Density-matrix bounds for hydrogen peroxide (HOOH) as the O1–O2 bond stretches, (10e, 8o)

The model geometry is C2, with these bond lengths in Å: O1–O2 1.42; O1–H1, O2–H2 0.97. Angle: H1–O1–O2 101°. Dihedral: H1–O1–O2–H2 −117°. From there O1–O2 is set to r = 1.2, 1.42, 1.7, 2.1, 2.4, 2.8 and 3.6 Å, the pieces moving rigidly. At each point H is the Coulomb Hamiltonian of 10 electrons in the 8 natural orbitals of a ¹A CASSCF/def2-SVP solution, with 4 inner orbitals (2 a, 2 b) kept full. This finite model is defined by its integrals in double precision, and its lower bounds say nothing about the continuum.

Orbitals at 1.42 Å (C2 labels; main atomic weights):
1 (a): mainly s; O 2s 88%
2 (b): mainly s; O 2s 76%, O 2p 22%
3 (b): σ(O–H); O 2p 65%, H 1s 28%
4 (a): σ(O–H); O 2p 69%, H 1s 28%
5 (a): σ(O1–O2); O 2p 97%
6 (b): σ*(O1–O2); O 2p 87%, O 2s 10%
7 (a): σ*(O–H); H 1s 56%, O 2p 23%, non-valence 11%
8 (b): σ*(O–H); H 1s 63%, O 2p 21%

E(r) is H's lowest singlet eigenvalue, in millihartree (mEh) from −150.649 hartree. The correlation energy will mean its depth below the restricted Hartree–Fock solution of H that is reached from Φ, the closed-shell determinant of these orbitals with most weight in that state. How do the lower bounds hold up along this path, and do MP2 or coupled cluster fall below them?

Energy bounds are rounded outwards (lower ones down, upper ones up), and MP2, CCSD and CCSD(T) energies towards E. The bounds' gaps, and the percentages that follow, come from the printed numbers.

⟨H⟩ is linear in the one- and two-electron density matrices (the moments), so its minimum under conditions that every state obeys is a lower bound, here certified in interval arithmetic. The minimizing moments are called the optimum. With annihilators a, occupations n = a†a and their total N, ⟨B†B⟩ ≥ 0 for any linear combination B of monomials aa (D), a†a† (Q) or a†a (G). For aaa (T1) or a†aa (T2), the three-electron terms cancel in ⟨B†B + BB†⟩ ≥ 0. The moments are spin-invariant, and obey the sum rules ⟨X(N − 10)⟩ = ⟨XS_z⟩ = 0 for X = 1 or a†a.

Full CI gives the trial state Ψ (¹A), which is numerically exact, so the gaps below are the lower bounds' own slack.
r | natural occupations | weight of Φ | correlation energy | E ≤
1.2 Å | 2.00 2.00 1.98 1.98 1.97 0.03 0.02 0.02 | 0.96 | 86.9 | −46.826
1.42 Å | 2.00 2.00 1.98 1.98 1.94 0.06 0.02 0.02 | 0.95 | 106 | −105.919
1.7 Å | 2.00 2.00 1.98 1.98 1.84 0.17 0.02 0.02 | 0.90 | 139 | −92.931
2.1 Å | 2.00 2.00 1.98 1.98 1.55 0.45 0.02 0.02 | 0.76 | 203 | −62.415
2.4 Å | 2.00 2.00 1.98 1.98 1.34 0.66 0.02 0.02 | 0.66 | 255 | −51.388
2.8 Å | 2.00 2.00 1.98 1.98 1.16 0.84 0.02 0.02 | 0.57 | 311 | −45.874
3.6 Å | 2.00 2.00 1.98 1.98 1.03 0.97 0.02 0.02 | 0.50 | 370 | −43.316

Lower bounds, with each gap as a share of the correlation energy:
r | DQ | DQG | DQG+T1 | DQG+T1+T2
1.2 Å | −243.1 (226%) | −51.78 (5.7%) | −49.21 (2.7%) | −46.986 (0.18%)
1.42 Å | −365 (244%) | −111.93 (5.7%) | −109.31 (3.2%) | −106.200 (0.27%)
1.7 Å | −601 (366%) | −100.46 (5.4%) | −97.26 (3.1%) | −93.226 (0.21%)
2.1 Å | −859 (392%) | −69.75 (3.6%) | −66.21 (1.9%) | −62.572 (0.077%)
2.4 Å | −997 (371%) | −57.68 (2.5%) | −54.05 (1.0%) | −51.462 (0.029%)
2.8 Å | −1141 (352%) | −50.91 (1.6%) | −47.493 (0.52%) | −45.897 (0.0074%)
3.6 Å | −1352 (354%) | −47.29 (1.1%) | −44.238 (0.25%) | −43.319 (0.00081%)
mean seconds | 0.2 | 0.3 | 0.7 | 5.1

Next is the DQG optimum, uncertified. An eigenvalue is the least value of a condition's mean square over B with coefficients of norm 1 (– if above −10⁻⁵).
r | DQG gap | largest difference from Ψ's occupations | T1 eigenvalue | T2 eigenvalue | gap closed by T1
1.2 Å | 4.954 | 0.0029 | −0.0026 | −0.0044 | 52%
1.42 Å | 6.011 | 0.0046 | −0.0031 | −0.0059 | 44%
1.7 Å | 7.529 | 0.0074 | −0.0038 | −0.0068 | 43%
2.1 Å | 7.335 | 0.012 | −0.0046 | −0.0083 | 48%
2.4 Å | 6.292 | 0.021 | −0.0056 | −0.0086 | 58%
2.8 Å | 5.036 | 0.026 | −0.0062 | −0.0087 | 68%
3.6 Å | 3.974 | 0.018 | −0.0066 | −0.0088 | 77%

At 1.42 Å, Ψ has the leading weights |22222000⟩ 0.947, |22220200⟩ 0.024, |22112011⟩ 0.0092 (digits are occupations of that point's natural orbitals, in order). The DQG optimum violates T1, for example on orbitals 3, 4 [σ(O–H)], 5 [σ(O1–O2)], 6 [σ*(O1–O2)] and 7, 8 [σ*(O–H)]. Take B₁ = a₈↑a₆↑a₄↓, B₂ = a₇↑a₆↑a₃↓ and B₃ = a₆↓a₆↑a₅↑ (braces are anticommutators).
rounded mean of | Ψ | DQG
{B₁†, B₁} = n₄↓n₆↑n₈↑ + (1−n₄↓)(1−n₆↑)(1−n₈↑) = 1 − n₄↓ − n₆↑ − n₈↑ + n₄↓n₆↑ + n₄↓n₈↑ + n₆↑n₈↑ | 0.0061 | 0.0058
{B₂†, B₂} = n₃↓n₆↑n₇↑ + (1−n₃↓)(1−n₆↑)(1−n₇↑) | 0.0056 | 0.0054
{B₃†, B₃} = n₅↑n₆↑n₆↓ + (1−n₅↑)(1−n₆↑)(1−n₆↓) | 0.0015 | 0.0014
{B₁†, B₂} = [n₆↑ + (1−n₆↑)]a†₄↓a†₈↑a₇↑a₃↓ = a†₄↓a†₈↑a₇↑a₃↓ | −0.0048 | −0.0043
{B₁†, B₃} = [n₆↑ + (1−n₆↑)]a†₄↓a†₈↑a₆↓a₅↑ = a†₄↓a†₈↑a₆↓a₅↑ | −0.0003 | −0.0020
{B₂†, B₃} = [n₆↑ + (1−n₆↑)]a†₃↓a†₇↑a₆↓a₅↑ = a†₃↓a†₇↑a₆↓a₅↑ | −0.0003 | −0.0017
For B = B₁ + B₂ + B₃, the last column gives ⟨B†B + BB†⟩ = 0.0058 + 0.0054 + 0.0014 − 2×0.0043 − 2×0.0020 − 2×0.0017 = −0.0034, against 0.0024 in Ψ. Alone, this 3×3 block gives E ≥ −111.87, closing 1.0% of the gap.

That optimum also violates T2, for example on orbitals 4 [σ(O–H)], 5 [σ(O1–O2)], 6 [σ*(O1–O2)] and 8 [σ*(O–H)]. Take B₁ = a†₅↓a₈↓a₅↑ and B₂ = a†₄↑a₆↑a₅↑.
rounded mean of | Ψ | DQG
{B₁†, B₁} = n₅↑(1−n₅↓)n₈↓ + (1−n₅↑)n₅↓(1−n₈↓) = n₅↓ − n₅↑n₅↓ + n₅↑n₈↓ − n₅↓n₈↓ | 0.0034 | 0.0023
{B₂†, B₂} = (1−n₄↑)n₅↑n₆↑ + n₄↑(1−n₅↑)(1−n₆↑) | 0.0009 | 0.0005
{B₁†, B₂} = −[n₅↑ + (1−n₅↑)]a†₄↑a†₈↓a₆↑a₅↓ = −a†₄↑a†₈↓a₆↑a₅↓ | 0.0003 | 0.0020
In the last column the cross term's size exceeds the Cauchy–Schwarz limit √(0.0023×0.0005) = 0.0011. For B = B₁ − B₂, ⟨B†B + BB†⟩ = 0.0023 + 0.0005 − 2×0.0020 = −0.0012, against 0.0037 in Ψ. Alone, this 2×2 block gives E ≥ −111.91, closing 0.3% of the gap.

At 1.7 Å, where the DQG gap is largest in mEh, Ψ has the leading weights |22222000⟩ 0.895, |22220200⟩ 0.075, |22112011⟩ 0.0089. The DQG optimum violates T1, for example on orbitals 3, 4 [σ(O–H)], 5 [σ(O1–O2)], 6 [σ*(O1–O2)] and 7, 8 [σ*(O–H)]. Take B₁ = a₇↑a₆↑a₄↓, B₂ = a₈↑a₆↑a₃↓ and B₃ = a₆↓a₆↑a₅↑.
rounded mean of | Ψ | DQG
{B₁†, B₁} = n₄↓n₆↑n₇↑ + (1−n₄↓)(1−n₆↑)(1−n₇↑) = 1 − n₄↓ − n₆↑ − n₇↑ + n₄↓n₆↑ + n₄↓n₇↑ + n₆↑n₇↑ | 0.0060 | 0.0048
{B₂†, B₂} = n₃↓n₆↑n₈↑ + (1−n₃↓)(1−n₆↑)(1−n₈↑) | 0.0056 | 0.0046
{B₃†, B₃} = n₅↑n₆↑n₆↓ + (1−n₅↑)(1−n₆↑)(1−n₆↓) | 0.0015 | 0.0014
{B₁†, B₂} = [n₆↑ + (1−n₆↑)]a†₄↓a†₇↑a₈↑a₃↓ = a†₄↓a†₇↑a₈↑a₃↓ | −0.0049 | −0.0042
{B₁†, B₃} = [n₆↑ + (1−n₆↑)]a†₄↓a†₇↑a₆↓a₅↑ = a†₄↓a†₇↑a₆↓a₅↑ | 0.0003 | 0.0014
{B₂†, B₃} = [n₆↑ + (1−n₆↑)]a†₃↓a†₈↑a₆↓a₅↑ = a†₃↓a†₈↑a₆↓a₅↑ | 0.0002 | 0.0010
For B = B₁ + B₂ − B₃, the last column gives ⟨B†B + BB†⟩ = 0.0048 + 0.0046 + 0.0014 − 2×0.0042 − 2×0.0014 − 2×0.0010 = −0.0024, against 0.0023 in Ψ. Alone, this 3×3 block gives E ≥ −100.44, closing 0.3% of the gap.

That optimum also violates T2, for example on orbitals 6 [σ*(O1–O2)] and 7, 8 [σ*(O–H)]. Take B₁ = a†₈↓a₇↑a₆↑ and B₂ = a†₇↓a₈↑a₆↑.
rounded mean of | Ψ | DQG
{B₁†, B₁} = n₆↑n₇↑(1−n₈↓) + (1−n₆↑)(1−n₇↑)n₈↓ = n₈↓ + n₆↑n₇↑ − n₆↑n₈↓ − n₇↑n₈↓ | 0.0060 | 0.0050
{B₂†, B₂} = n₆↑(1−n₇↓)n₈↑ + (1−n₆↑)n₇↓(1−n₈↑) | 0.0059 | 0.0030
{B₁†, B₂} = −[n₆↑ + (1−n₆↑)]a†₇↑a†₇↓a₈↓a₈↑ = −a†₇↑a†₇↓a₈↓a₈↑ | −0.0050 | −0.0047
In the last column the cross term's size exceeds the Cauchy–Schwarz limit √(0.0050×0.0030) = 0.0039. For B = B₁ + B₂, ⟨B†B + BB†⟩ = 0.0050 + 0.0030 − 2×0.0047 = −0.0014, against 0.0019 in Ψ. Alone, this 2×2 block gains next to nothing.

At 3.6 Å, Ψ has the leading weights |22222000⟩ 0.500, |22220200⟩ 0.474, |22112011⟩ 0.0054. The DQG optimum violates T2, for example on orbitals 3, 4 [σ(O–H)], 5 [σ(O1–O2)] and 6 [σ*(O1–O2)]. Take B₁ = a†₄↓a₅↑a₃↑, B₂ = a†₃↓a₅↑a₄↑ and B₃ = a†₅↓a₆↑a₅↑.
rounded mean of | Ψ | DQG
{B₁†, B₁} = n₃↑(1−n₄↓)n₅↑ + (1−n₃↑)n₄↓(1−n₅↑) = n₄↓ − n₃↑n₄↓ + n₃↑n₅↑ − n₄↓n₅↑ | 0.0055 | 0.0060
{B₂†, B₂} = (1−n₃↓)n₄↑n₅↑ + n₃↓(1−n₄↑)(1−n₅↑) | 0.0055 | 0.0047
{B₃†, B₃} = n₅↑(1−n₅↓)n₆↑ + (1−n₅↑)n₅↓(1−n₆↑) | 0.0025 | 0.0024
{B₁†, B₂} = −[n₅↑ + (1−n₅↑)]a†₃↑a†₃↓a₄↓a₄↑ = −a†₃↑a†₃↓a₄↓a₄↑ | −0.0053 | −0.0057
{B₁†, B₃} = −[n₅↑ + (1−n₅↑)]a†₃↑a†₅↓a₆↑a₄↓ = −a†₃↑a†₅↓a₆↑a₄↓ | 0.0000 | 0.0028
{B₂†, B₃} = −[n₅↑ + (1−n₅↑)]a†₄↑a†₅↓a₆↑a₃↓ = −a†₄↑a†₅↓a₆↑a₃↓ | 0.0000 | 0.0023
For B = B₁ + B₂ − B₃, the last column gives ⟨B†B + BB†⟩ = 0.0060 + 0.0047 + 0.0024 − 2×0.0057 − 2×0.0028 − 2×0.0023 = −0.0085, against 0.0029 in Ψ. Alone, this 3×3 block, the better of two tried, gives E ≥ −46.97, closing 8.1% of the gap.

MP2, CCSD (iterated from the CISD amplitudes) and CCSD(T) are floating-point values for the same H, on the restricted Hartree–Fock solution that Φ relaxes to. A value below a lower bound is marked with the first rung that shows it. Unmarked values lie above E.
r | HOMO–LUMO gap (hartree) | MP2 | CCSD | CCSD(T)
1.2 Å | 1.30 | −25.8 | −46.57 | −46.720
1.42 Å | 0.97 | −80.3 | −105.32 | −105.65
1.7 Å | 0.68 | −55.8 | −91.80 | −92.39
2.1 Å | 0.44 | −1.1 | −61.10 | −61.87
2.4 Å | 0.34 | 19.7 | −50.48 | −51.14
2.8 Å | 0.25 | 11.5 | −45.57 | −45.951 < DQG+T1+T2
3.6 Å | 0.16 | −85.4 < DQG | −43.60 < DQG+T1+T2 | −43.67 < DQG+T1+T2
CCSD(T) is below this H's exact energy at 2.8 Å and 3.6 Å, at 3.6 Å by at least −43.319 − (−43.67) = 0.351 mEh (0.095% of the correlation energy). MP2 is below this H's exact energy at 3.6 Å, by at least −43.319 − (−85.4) = 42.081 mEh (11% of the correlation energy). CCSD is below this H's exact energy at 3.6 Å, by at least −43.319 − (−43.60) = 0.281 mEh (0.076% of the correlation energy).

One point's lower bound and another's upper bound enclose E(3.6 Å) − E(1.42 Å), which the trial energies put at 62.603.
conditions | at least | at most | width over that
DQG | −47.29 − (−105.919) = 58.629 | −43.316 − (−111.93) = 68.614 | 16%
DQG+T1 | −44.238 − (−105.919) = 61.681 | −43.316 − (−109.31) = 65.994 | 6.9%
DQG+T1+T2 | −43.319 − (−105.919) = 62.6 | −43.316 − (−106.200) = 62.884 | 0.45%
DQG proves that 1.42 Å is the lowest of these points in this orbital space, whereas DQ cannot rule out 1.2 Å, 1.7 Å, 2.1 Å, 2.4 Å, 2.8 Å or 3.6 Å.